Bounding an observable with 2-RDM conditions: 9 electrons in 7 orbitals of the radical [CH]=C=NF

The radical C₂HFN (SMILES [CH]=C=NF, with its heavy atoms numbered from the left). It lies in the xy plane. Bond lengths in Å: C1–C2 1.23; C2–N 1.27; N–F 1.38. We keep 9 electrons in 7 localized ROHF/cc-pVDZ orbitals of the doublet, and freeze the other 20. Filled in the mean field: 1 = σ(N–F), 2 = pz(F), 3 = p(F), 4 = πz(C1–C2–N). Half filled: 5 = pz(C1) − pz(N). Empty: 6 = πz*(C1–C2), 7 = σ*(N–F).

H = Σ h_pq E_pq + ½ Σ (pq|rs)(E_pq E_rs − δ_qr E_ps), where E_pq = a_p†a_q + b_p†b_q, and a and b annihilate up and down electrons. Our bounds are for this finite model, defined by these rounded integrals, with h_pq = h_qp, (pq|rs) = (qp|rs) = (rs|pq) and all others zero. Repulsion integrals under 8 were replaced by their mean field. All energies are in millihartree.
h11 = −5562, h22 = −5209, h33 = −5262, h44 = −2712, h55 = −3180, h66 = −2208, h77 = −4265, h17 = 681, h24 = −109, h25 = −339, h26 = 21, h45 = 554, h46 = 140, h56 = 447
(11|11) = 842, (11|22) = 695, (11|33) = 703, (11|44) = 278, (11|55) = 429, (11|66) = 273, (11|77) = 728, (22|22) = 860, (22|33) = 799, (22|44) = 224, (22|55) = 330, (22|66) = 219, (22|77) = 592, (33|33) = 912, (33|44) = 219, (33|55) = 316, (33|66) = 214, (33|77) = 596, (44|44) = 440, (44|55) = 369, (44|66) = 453, (44|77) = 306, (55|55) = 494, (55|66) = 371, (55|77) = 483, (66|66) = 492, (66|77) = 302, (77|77) = 724
(12|12) = 51, (13|13) = 48, (15|15) = 13, (17|17) = 214, (23|23) = 43, (25|25) = 36, (27|27) = 25, (37|37) = 26, (45|45) = 101, (46|46) = 104, (56|56) = 82, (57|57) = 25
(11|17) = −98, (11|24) = 21, (11|25) = 47, (11|45) = −109, (11|46) = −8, (11|56) = −101, (22|17) = −199, (22|25) = 117, (22|26) = −19, (22|45) = −68, (22|46) = −10, (22|56) = −65, (33|17) = −215, (33|25) = 107, (33|26) = −17, (33|45) = −63, (33|46) = −12, (33|56) = −61, (44|17) = 51, (44|25) = −29, (44|26) = 8, (44|45) = 20, (44|46) = −48, (44|56) = 8, (55|17) = 94, (55|24) = 17, (55|25) = −36, (55|26) = 18, (55|45) = −94, (55|46) = 10, (55|56) = −82, (66|17) = 51, (66|24) = −9, (66|25) = −30, (66|45) = 36, (66|46) = −37, (66|56) = 27, (77|24) = 23, (77|25) = 19, (77|26) = 11, (77|45) = −131, (77|56) = −121
(12|27) = −27, (12|57) = −17, (13|37) = −31, (14|57) = −8, (15|27) = −9, (15|57) = 15, (16|57) = −8, (17|24) = 11, (17|25) = −68, (17|26) = 20, (17|45) = −39, (17|56) = −34, (23|35) = 9, (24|45) = −18, (24|56) = −15, (25|26) = −9, (25|45) = 9, (26|45) = −13, (26|56) = −13, (45|46) = 19, (45|56) = 83, (46|56) = 30, (47|57) = −10, (57|67) = −11

We want two-sided bounds on A = E74², twice the amplitude for moving a pair from πz(C1–C2–N) to σ*(N–F), in the lowest doublet. Which conditions matter for it? The variational 2-RDM (two-electron reduced density matrix) lower bound, or bootstrap, is a semidefinite program. Its unknowns are the one- and two-body moments (expectation values), and it minimizes ⟨H⟩ under conditions that the true state meets. The moments that it finds, the minimizer, need not be those of any state. They can be taken real, and averaged over spin rotations and the changes of orbitals' signs that leave H unchanged. For an open shell, averaging over rotations makes the program smaller but the bound weaker. We start with the sum rules ⟨N⟩ = 9, ⟨E_pq N⟩ = 9⟨E_pq⟩ and ⟨S²⟩ = ¾, and with ⟨O†O⟩ ≥ 0 for every O that removes two electrons (the P condition), adds two (Q) or moves one (G). To bound A, we minimize ⟨A⟩ or ⟨−A⟩ instead, with the ceiling ⟨H⟩ ≤ −23558.12, which is just above the energy of the trial state. At each step we try further conditions, going on to larger ones, up to a limit, if none gains much. We shortlist them by their results, and from that list keep the cheapest that narrows the range at least two thirds as much as the best. Tables also give the gain in the energy bound.

For orbital 1, say, α1 = a1†a1, β1 = b1†b1, α1′ = 1 − α1, n1 = E11, m1 = 2 − n1, q1 = n1 − 1, S1 is its spin, and z1, s1 and d1 project on zero, single and double occupation. A configuration lists the number of electrons in each orbital. We compare with a trial state, here the lowest doublet eigenvector, at −23558.130. Its main configurations, with their weights rounded down, are 2222100 91.2%, 2221110 4.2%, 2220120 1.3%, 0222102 1.0%, 2222010 0.63%, 2221200 0.63%. Numbers are computed in floating point unless they are called proved. Proved bounds are rounded outwards. Unproved energies and gains can be off by 1 in their last digit, as we round them so that they add up. Working uses the printed numbers, an expectation value given without working uses the unrounded moments, and a 0 may be a small number rounded.

The trial state has ⟨A⟩ = −0.0030. Adding λA to H, made Hermitian, would change its energy by λ⟨A⟩ − ½χλ² to second order, with χ = 1.08 per hartree. So actual states with a small extra energy g can shift ⟨A⟩ by about √(2χg). P, Q and G bound the energy by −23564.092, which is g = 5.972 below the ceiling, and that suggests a range of ±0.1136. Diagonalizing H + λA for all λ shows that actual doublet states within that g shift it by −0.1134 and +0.1136 at most.

Step 1. The range is −0.2165 to 0.2102, a width of 0.4267. We always look at the end that is further from the trial state's value. Here that is the lower end, the minimizer of ⟨A⟩. We show a few of the moments, rounded, in units of 10⁻⁴. We mostly pick ones that differ a lot from the trial state's, or that A or a test below depends on.
moment | meaning | trial state | minimizer
d7 | σ*(N–F) doubly occupied | 116 | 253
m4n6 | holes in πz(C1–C2–N) times electrons in πz*(C1–C2) | 992 | 1280
m4n7 | holes in πz(C1–C2–N) times electrons in σ*(N–F) | 29 | 550
n6n7 | electrons in πz*(C1–C2) times electrons in σ*(N–F) | 31 | 514
E64² | a pair from πz(C1–C2–N) to πz*(C1–C2) | −2217 | −2731
E74² | a pair from πz(C1–C2–N) to σ*(N–F) | −30 | −2165
E76² | a pair from πz*(C1–C2) to σ*(N–F) | 0 | 280
Against the trial state, the minimizer changes the terms of H that move no electrons by +18.16. Among the others, it saves most on moving a pair from πz(C1–C2–N) to πz*(C1–C2) (−5.35), then two electrons from σ(N–F) and pz(F) to orbital 5 and σ*(N–F) (−3.77), then an electron from σ(N–F) to σ*(N–F) (−2.61).

To find the numbered tests, we scan thousands of simple inequalities at the minimizer, and pick a few that it breaks, favouring short ones with a large estimated gain.

(1) The spin of orbital 5 can couple to σ*(N–F) only while that holds one electron, and S5·S7 is −¾ in a singlet and ¼ in a triplet. So S5·S7 ≤ ¼ s7.
⟨¼ s7 − S5·S7⟩ = ¼(8) − 50 = −48, which is impossible. The trial state gives 13.1.

(2) An orbital that is empty or doubly occupied acts as a spin ½ (Anderson's pseudospin), which adding a pair flips. W = ¼[(n6 − 1)(n7 − 1) + (E67² + E76²)] is a product of the pseudospins of πz*(C1–C2) and σ*(N–F). It is ¼ or −¾ if neither is singly occupied, and otherwise 0. So W ≤ ¼(1 − s6).
⟨¼(1 − s6) − W⟩ = ⟨¼ n7 + ½ d6 − ¼ n6n7 − ½ E76²⟩ = ¼(513) + ½(225) − ¼(514) − ½(280) = −27.75, which is impossible. The trial state gives 135.

(3) An odd number of electrons in πz(C1–C2–N), orbital 5 and πz*(C1–C2) leaves a net spin. With Y = m4 − q5 − n6 and T = S4 + S5 + S6, Y + 2Tz is odd, so its square is at least 1, and averaging over rotations gives 3Y² + 4T² ≥ 3.
⟨Y²⟩ = ⟨1 + m4 + n6 + 2 z4 − s5 + 2 d6 − 2 m4q5 − 2 m4n6 + 2 q5n6⟩ = 10000 + 847 + 793 + 2(330) − 9786 + 2(225) − 2(87) − 2(1280) + 2(−79) = 72
⟨T²⟩ = ⟨¾ s4 + ¾ s5 + ¾ s6 + 2 S4·S5 + 2 S4·S6 + 2 S5·S6⟩ = ¾(187) + ¾(9786) + ¾(344) + 2(−209) + 2(43) + 2(−208) ≈ 6990
⟨3Y² + 4T² − 3⟩ = 3(72) + 4(6990) − 30000 = −1824, which is impossible. The trial state gives 65.

Erdahl's T1 condition is ⟨O†O + OO†⟩ ≥ 0 for any sum O of products of three annihilators. The three-body terms cancel. T2 is like T1, but for products of a creator followed by two annihilators. Braces limit O to some orbitals. Doublet or quartet limits O to that spin. We can ask that a few orbitals have a positive reduced density matrix, with only the electron numbers and spins that the other orbitals can complete. Its higher moments are new unknowns, shared with any other condition on those orbitals. The Brillouin conditions are ⟨[H, E_pq]⟩ = 0, which holds in any eigenstate.
A condition's cost is its number of Lagrange multipliers: one for an equation or inequality, and r(r + 1)/2 for each spin block with r rows, which makes 3724 for P, Q and G.
To search for good orbitals for a type of condition, we estimate the gains of many choices for the end that we look at, solve with up to three of the most promising, and list the best for that end. Other candidates may just take the orbitals of a numbered test. In all we solve with 18 conditions, and list 10.
condition | cost | energy gain | least ⟨A⟩ | greatest ⟨A⟩ | width
(2) alone | 1 | 0.000 | −0.2151 | 0.2102 | 0.4253
density matrix of {6,7} | 15 | 0.000 | −0.2151 | 0.2087 | 0.4238
density matrix of {5,7} | 15 | 0.000 | −0.2130 | 0.2069 | 0.4199
Brillouin conditions | 21 | 0.000 | −0.2161 | 0.2099 | 0.4260
(3) for every choice of orbitals | 35 | 0.843 | −0.1927 | 0.1857 | 0.3784
(1) for every choice of orbitals | 42 | 0.175 | −0.2117 | 0.2054 | 0.4171
density matrix of {4,5,6} | 104 | 1.668 | −0.1502 | 0.1468 | 0.2970
quartet T1 on {1,2,4,5,6,7} | 210 | 0.983 | −0.1881 | 0.1819 | 0.3700
quartet T2 on {2,4,5,6} | 300 | 1.327 | −0.1765 | 0.1713 | 0.3478
T2 on {4,5,6} | 423 | 1.445 | −0.1643 | 0.1588 | 0.3231
The Brillouin conditions close 0% of the energy gap, and under 1% of the range. We keep the density matrix of {4,5,6}.

Step 2. We look at the upper end, the minimizer of ⟨−A⟩.
moment | meaning | trial state | minimizer
d7 | σ*(N–F) doubly occupied | 116 | 185
m4n7 | holes in πz(C1–C2–N) times electrons in σ*(N–F) | 29 | 351
n6n7 | electrons in πz*(C1–C2) times electrons in σ*(N–F) | 31 | 383
E71 | an electron from σ(N–F) to σ*(N–F) | 109 | 120
E74² | a pair from πz(C1–C2–N) to σ*(N–F) | −30 | 1468

(4) This tests the amplitude for moving an electron from σ(N–F) to σ*(N–F) with the T2 operators u = b7†a1a7, v = b5†a5a7 and w = b5†a6a7, writing (u,v) for ⟨u†v + vu†⟩.
(u,u) = ⟨α1α7β7′ + α1′α7′β7⟩ = ⟨½ n7 − d7 + ⅔ S1·S7⟩ = ½(387) − 185 + ⅔(−26) ≈ −8.8, which is already impossible
(v,v) = ⟨α5β5′α7 + α5′β5α7′⟩ = ⟨½ s5 + ⅔ S5·S7⟩ = ½(9761) + ⅔(−11) ≈ 4873
(w,w) = ⟨β5′α6α7 + β5α6′α7′⟩ = ⟨½ + ½ q5 − ¼ n6 − ¼ n7 − ¼ q5n6 − ¼ q5n7 + ¼ n6n7 + ⅓ S5·S6 + ⅓ S5·S7 + ⅓ S6·S7⟩ = 5000 + ½(90) − ¼(831) − ¼(387) − ¼(−69) − ¼(−63) + ¼(383) + ⅓(−206) + ⅓(−11) + ⅓(−19) ≈ 4791
(u,v) = ⟨−a5†b7†b5a1⟩ = ⟨−⅙ E71 − ⅙ E71q5 − ⅓ E51E75⟩ = −⅙(120) − ⅙(−87) − ⅓(−975) = 319.5
(u,w) = ⟨−a6†b7†b5a1⟩ = ⟨−⅓ E61E75 − ⅙ E71E65⟩ = −⅓(481) − ⅙(400) = −227
(v,w) = ⟨−a6†a5β5 + a6†a5α7⟩ = ⟨−½ E65 + ½ E65m5 + ⅙ E65n7 − ⅙ E75E67⟩ = −½(1018) + ½(807) + ⅙(27) − ⅙(−20) ≈ −98
For O = 20u − v + w, (O,O) = 400(−8.8) + 4873 + 4791 − 40(319.5) + 40(−227) − 2(−98) = −15520, which is impossible. The trial state gives 6146.

(5) W = 2 S1·S7 − S2·S7 vanishes unless σ*(N–F) has an unpaired electron. If only orbital 1 has one too, W ≥ −3/2, and if only 2 has, W ≥ −¼. If both have, W is ¼ in the quartet and −¼ ± ½√7 in the doublets. So, rounding down, W ≥ −(13/8) s7.
⟨(13/8) s7 + 2 S1·S7 − S2·S7⟩ = (13/8)(18) + 2(−26) − 8 ≈ −31, which is impossible. The trial state gives 17.1.

T2′ extends T2 by letting each of its two squares add its own single annihilators, on any of the same orbitals, to O. Three sets in braces give the orbitals for each of O's three factors. A triangle inequality says that the probabilities of an occupation pattern on three spin orbitals and of its opposite have a nonnegative sum.
We solve with 17 conditions, and list 9.
condition | cost | energy gain | least ⟨A⟩ | greatest ⟨A⟩ | width
(5) alone | 1 | 0.037 | −0.1485 | 0.1448 | 0.2933
(4) with any coefficients | 6 | 0.299 | −0.1353 | 0.1308 | 0.2661
Brillouin conditions | 21 | 0.029 | −0.1488 | 0.1454 | 0.2942
T2′ on {1,7} | 81 | 0.039 | −0.1488 | 0.1451 | 0.2939
density matrix of {1,6,7} | 104 | 0.148 | −0.1318 | 0.1228 | 0.2546
(5) for every choice of orbitals | 210 | 0.037 | −0.1483 | 0.1446 | 0.2929
quartet T2 on {1,5,6,7} | 300 | 0.416 | −0.1343 | 0.1295 | 0.2638
all triangle inequalities | 728 | 0.068 | −0.1484 | 0.1448 | 0.2932
T2 on {1,7}†{1,5,7}{4,5,6,7} | 991 | 1.038 | −0.1259 | 0.1220 | 0.2479
We keep the density matrix of {1,6,7}.

Step 3. We look at the lower end, the minimizer of ⟨A⟩.
moment | meaning | trial state | minimizer
d7 | σ*(N–F) doubly occupied | 116 | 186
m4n7 | holes in πz(C1–C2–N) times electrons in σ*(N–F) | 29 | 242
S1·S4 | spin correlation of σ(N–F) and πz(C1–C2–N) | −1 | 20
E71 | an electron from σ(N–F) to σ*(N–F) | 109 | 119
E74² | a pair from πz(C1–C2–N) to σ*(N–F) | −30 | −1318

(6) This tests the amplitude for moving an electron from σ(N–F) to σ*(N–F) with the T2 operators u = E75a7, v = n7a5 and w = E15a7.
(u,u) = ⟨n7 − d7 − 2 S5·S7⟩ = 196
(v,v) = ⟨n7 + 2 d7⟩ = 783
(w,w) = ⟨1 − ½ m1 − q5 − ½ n7 + ½ m1q5 + ½ m1n7 + ½ q5n7 − 2 S1·S5⟩ = 9817
(u,v) = ⟨−½ n7 − d7⟩ = −392
(u,w) = ⟨E71 − ½ E71n7 + E51E75⟩ = −772
(v,w) = ⟨−½ E71 − ½ E71n7 − ½ E51E75⟩ = 405
For O = 17u + 8v + w, (O,O) = 289(196) + 64(783) + 9817 + 272(−392) + 34(−772) + 16(405) = −9819, which is impossible. The trial state gives 16025.

(7) Let T = S1 + S7, the spin of σ(N–F) and σ*(N–F), and R = S − T. They must couple to spin ½, so T·S = ½(S² + T² − R²) is 0 if T² = 0, and otherwise has these ranges: T² = ¾, −¼ to ¾; T² = 2, −½ to 1. So T² − T·S ≥ 0.
⟨T·R⟩ = ⟨S1·S2 + S1·S3 + S1·S4 + S1·S5 + S1·S6 + S2·S7 + S3·S7 + S4·S7 + S5·S7 + S6·S7⟩ = −12 + 0 + 20 + 7 + 3 + 6 + 0 + 0 + 14 + (−4) = 34
With T·S = T² + T·R, ⟨T² − T·S⟩ = ⟨−T·R⟩ = −34, which is impossible. The trial state gives 7.6.

The stability condition is ⟨[O†, [H, O]]⟩ ≥ 0 for every combination O of the E_pq, which keeps N and S and so can't lower the energy.
We solve with 14 conditions, and list 9.
condition | cost | energy gain | least ⟨A⟩ | greatest ⟨A⟩ | width
(6) with any coefficients | 6 | 0.000 | −0.1315 | 0.1225 | 0.2540
(7) for every choice of orbitals | 21 | 0.038 | −0.1299 | 0.1217 | 0.2516
Brillouin conditions | 21 | 0.027 | −0.1306 | 0.1218 | 0.2524
(6) for every choice of orbitals | 210 | 0.000 | −0.1315 | 0.1225 | 0.2540
density matrices of {1,4,7}, {1,5,7} and {4,6,7} | 312 | 1.033 | −0.1046 | 0.0981 | 0.2027
quartet T2 on {2,5,7}†{1,5,6,7}{2,5,6,7} | 465 | 0.432 | −0.1225 | 0.1147 | 0.2372
T1 on {1,7}{1,4,5}{4,5,6,7} | 480 | 0.833 | −0.1182 | 0.1131 | 0.2313
T1 on {1,4,5,6,7} | 875 | 1.075 | −0.1069 | 0.0998 | 0.2067
stability condition | 1225 | 0.000 | −0.1318 | 0.1228 | 0.2546
We keep the density matrices of {1,4,7}, {1,5,7} and {4,6,7}.

Step 4. We look at the lower end, the minimizer of ⟨A⟩.
moment | meaning | trial state | minimizer
z3 | p(F) empty | 2 | 5
m4n7 | holes in πz(C1–C2–N) times electrons in σ*(N–F) | 29 | 222
n6n7 | electrons in πz*(C1–C2) times electrons in σ*(N–F) | 31 | 171
E64² | a pair from πz(C1–C2–N) to πz*(C1–C2) | −2217 | −2369
E74² | a pair from πz(C1–C2–N) to σ*(N–F) | −30 | −1046

(8) This tests the spins and occupations of p(F) and πz*(C1–C2) with the T2′ operators u = a3E36 and v = m3a6.
(u,u) = ⟨m3 − z3 − 2 S3·S6⟩ = 11 − 5 − 2(2) = 2
(v,v) = ⟨m3 + 2 z3⟩ = 11 + 2(5) = 21
(u,v) = ⟨½ m3 + z3⟩ = ½(11) + 5 = 10.5
For O = 2u − v, (O,O) = 4(2) + 21 − 4(10.5) = −13, which is impossible. The trial state gives 0.

We solve with 17 conditions, and list 10.
condition | cost | energy gain | least ⟨A⟩ | greatest ⟨A⟩ | width
(8) alone | 1 | 0.003 | −0.1046 | 0.0981 | 0.2027
Brillouin conditions | 21 | 0.015 | −0.1038 | 0.0976 | 0.2014
(8) for every choice of orbitals | 42 | 0.010 | −0.1046 | 0.0979 | 0.2025
T2 on {1,7}†{1,7}{2,4,5,6} | 664 | 0.241 | −0.0978 | 0.0922 | 0.1900
T1 on {2,4,5,6,7} | 875 | 0.709 | −0.0947 | 0.0851 | 0.1798
density matrices of {2,4,5,6} and {4,5,6,7} | 1694 | 1.538 | −0.0631 | 0.0567 | 0.1198
T1 on {4,5,6}{1,2,4,6,7}{1,2,5,6,7} | 2143 | 1.473 | −0.0816 | 0.0727 | 0.1543
T2 on {4,5,6,7} | 2380 | 0.126 | −0.0994 | 0.0924 | 0.1918
T1 on {1,2,4,5,6,7} | 2695 | 1.571 | −0.0745 | 0.0659 | 0.1404
quartet T2 on {2,4,5,6,7}†{1,4,5,6,7}{2,4,5,6,7} | 2850 | 0.663 | −0.0941 | 0.0880 | 0.1821
We keep the density matrices of {2,4,5,6} and {4,5,6,7}.

Step 5. We look at the lower end, the minimizer of ⟨A⟩.
moment | meaning | trial state | minimizer
n7 | electrons in σ*(N–F) | 283 | 324
m4n7 | holes in πz(C1–C2–N) times electrons in σ*(N–F) | 29 | 79
E74² | a pair from πz(C1–C2–N) to σ*(N–F) | −30 | −631
E14E75 | electrons from πz(C1–C2–N) to σ(N–F) and from orbital 5 to σ*(N–F) | 2 | 55
E61E75 | electrons from σ(N–F) to πz*(C1–C2) and from orbital 5 to σ*(N–F) | −39 | 215

(9) This tests the amplitude for moving two electrons from πz(C1–C2–N) and orbital 5 to σ(N–F) and σ*(N–F) with the T1 operators u = a1a6a7 and v = a4a5a6.
(u,u) = ⟨α1α6α7 + α1′α6′α7′⟩ = ⟨½ m1 − ¼ m1n6 − ¼ m1n7 + ¼ n6n7 + ⅓ S1·S6 + ⅓ S1·S7 + ⅓ S6·S7⟩ = ½(285) − ¼(54) − ¼(518) + ¼(65) + ⅓(5) + ⅓(−33) + ⅓(−8) = 3.75
(v,v) = ⟨α4α5α6 + α4′α5′α6′⟩ = ⟨¼ m4 + ¼ n6 − ¼ m4q5 − ¼ m4n6 + ¼ q5n6 + ⅓ S4·S5 + ⅓ S4·S6 + ⅓ S5·S6⟩ = ¼(811) + ¼(810) − ¼(69) − ¼(1007) + ¼(−78) + ⅓(−209) + ⅓(106) + ⅓(−214) ≈ 11.1
(u,v) = ⟨−a1†a7†a5a4⟩ = ⟨−⅙ E14E75 + ⅙ E74E15⟩ = −⅙(55) + ⅙(−15) ≈ −11.7
For O = 3u + 2v, (O,O) = 9(3.75) + 4(11.1) + 12(−11.7) ≈ −62, which is impossible. The trial state gives 23.

We solve with 17 conditions, and list 10. From a long list like this one we also drop some at random, but never the best of all for that end.
condition | cost | energy gain | least ⟨A⟩ | greatest ⟨A⟩ | width
(9) with any coefficients | 3 | 0.019 | −0.0629 | 0.0565 | 0.1194
Brillouin conditions | 21 | 0.003 | −0.0630 | 0.0566 | 0.1196
T1 on {6}{1,4}{5,7} | 46 | 0.021 | −0.0629 | 0.0565 | 0.1194
T1 on {1,7}{5,6,7}{2,4,5,7} | 735 | 0.403 | −0.0553 | 0.0486 | 0.1039
stability condition | 1225 | 0.000 | −0.0631 | 0.0567 | 0.1198
doublet T1 on {2,5,7}{1,2,4,6,7}{1,4,5,6,7} | 1953 | 0.508 | −0.0526 | 0.0462 | 0.0988
T1 on {1,2,4,5,6,7} | 2695 | 0.534 | −0.0518 | 0.0451 | 0.0969
T2′ on {1,5,6,7} | 2928 | 0.037 | −0.0622 | 0.0557 | 0.1179
T2′ on {1,2,4,5,6,7}†{1,2,5,7}{1,2,5,7} | 6552 | 0.508 | −0.0546 | 0.0480 | 0.1026
all of T1 | 6958 | 0.593 | −0.0508 | 0.0442 | 0.0950
We keep doublet T1 on {2,5,7}{1,2,4,6,7}{1,4,5,6,7}.

Step 6. We look at the lower end, the minimizer of ⟨A⟩. The unit is now 10⁻⁵.
moment | meaning | trial state | minimizer
z3 | p(F) empty | 21 | 37
m4n7 | holes in πz(C1–C2–N) times electrons in σ*(N–F) | 286 | 746
S6·S7 | spin correlation of πz*(C1–C2) and σ*(N–F) | −20 | −76
E74² | a pair from πz(C1–C2–N) to σ*(N–F) | −298 | −5260
E51E72 | electrons from σ(N–F) to orbital 5 and from pz(F) to σ*(N–F) | −2638 | −1812

(10) This tests the spins and occupations of p(F) and πz(C1–C2–N) with the T2′ operators u = b3†a3b6, v = α3′a4 and w = β3′a4.
(u,u) = ⟨α3β3′β6 + α3′β3β6′⟩ = ⟨½ m3 − z3 − ⅔ S3·S6⟩ = ½(76) − 37 − ⅔(9) = −5, which is already impossible
(v,v) = ⟨α3′α4 + α3′α4′⟩ = ⟨½ m3⟩ = ½(76) = 38
(w,w) = ⟨β3′α4 + β3′α4′⟩ = ⟨½ m3⟩ = ½(76) = 38
(u,v) = ⟨−a3†b6†b3a4⟩ = ⟨⅙ E64m3 − ⅓ E63E34⟩ = ⅙(−22) − ⅓(−4) ≈ −2.3
(u,w) = ⟨a3†b6†b3a4⟩ = ⟨−⅙ E64m3 + ⅓ E63E34⟩ = −⅙(−22) + ⅓(−4) ≈ 2.3
(v,w) = ⟨α3′β3′⟩ = ⟨z3⟩ = 37
For O = 3u + v − w, (O,O) = 9(−5) + 38 + 38 + 6(−2.3) − 6(2.3) − 2(37) ≈ −71, which is impossible. The trial state gives 0.

We solve with 16 conditions, and list 10.
condition | cost | energy gain | least ⟨A⟩ | greatest ⟨A⟩ | width
(10) with any coefficients | 6 | 0.003 | −0.0526 | 0.0462 | 0.0988
Brillouin conditions | 21 | 0.001 | −0.0525 | 0.0462 | 0.0987
(10) for every choice of orbitals | 210 | 0.003 | −0.0526 | 0.0462 | 0.0988
density matrices of {1,3,6}, {1,3,7}, {2,3,6} and {3,4,6} | 416 | 0.033 | −0.0517 | 0.0453 | 0.0970
density matrix of {1,2,5,7} | 847 | 0.187 | −0.0488 | 0.0423 | 0.0911
T1 on {1,2,4,5,6,7} | 2695 | 0.026 | −0.0518 | 0.0451 | 0.0969
T2 on {1,2,5,7}†{1,5,6}{2,5,6,7} | 3906 | 0.037 | −0.0519 | 0.0453 | 0.0972
quartet T2 on {1,2,4,5,6,7} | 4095 | 0.120 | −0.0499 | 0.0437 | 0.0936
T2 on {1,2,4,5,6,7}†{1,5,6}{2,5,6,7} | 8745 | 0.073 | −0.0507 | 0.0440 | 0.0947
quartet T2 | 10878 | 0.132 | −0.0497 | 0.0435 | 0.0932
We keep the density matrix of {1,2,5,7}.

For comparison, we add whole conditions to P, Q and G in place of ours.
condition | cost | energy gap | width | width with the Brillouin conditions too
all of T1 | 6958 | 1.849 | 0.1570 | 0.1568
all of T2′ | 74781 | 0.175 | 0.0423 | 0.0423

For the member of the multiplet with Sz = S, which S₊ annihilates, instead of the average over rotations, P, Q and G alone would cost 10675 and leave an energy gap of 2.024.

For the conditions that we kept, the Lagrange multipliers write A and −A as constants plus terms with nonnegative expectation values (sum-of-squares certificates, too long to print). Rounding them and the trial state, checking in exact arithmetic and rounding the result outwards proves −0.0488 ≤ ⟨A⟩ ≤ 0.0424.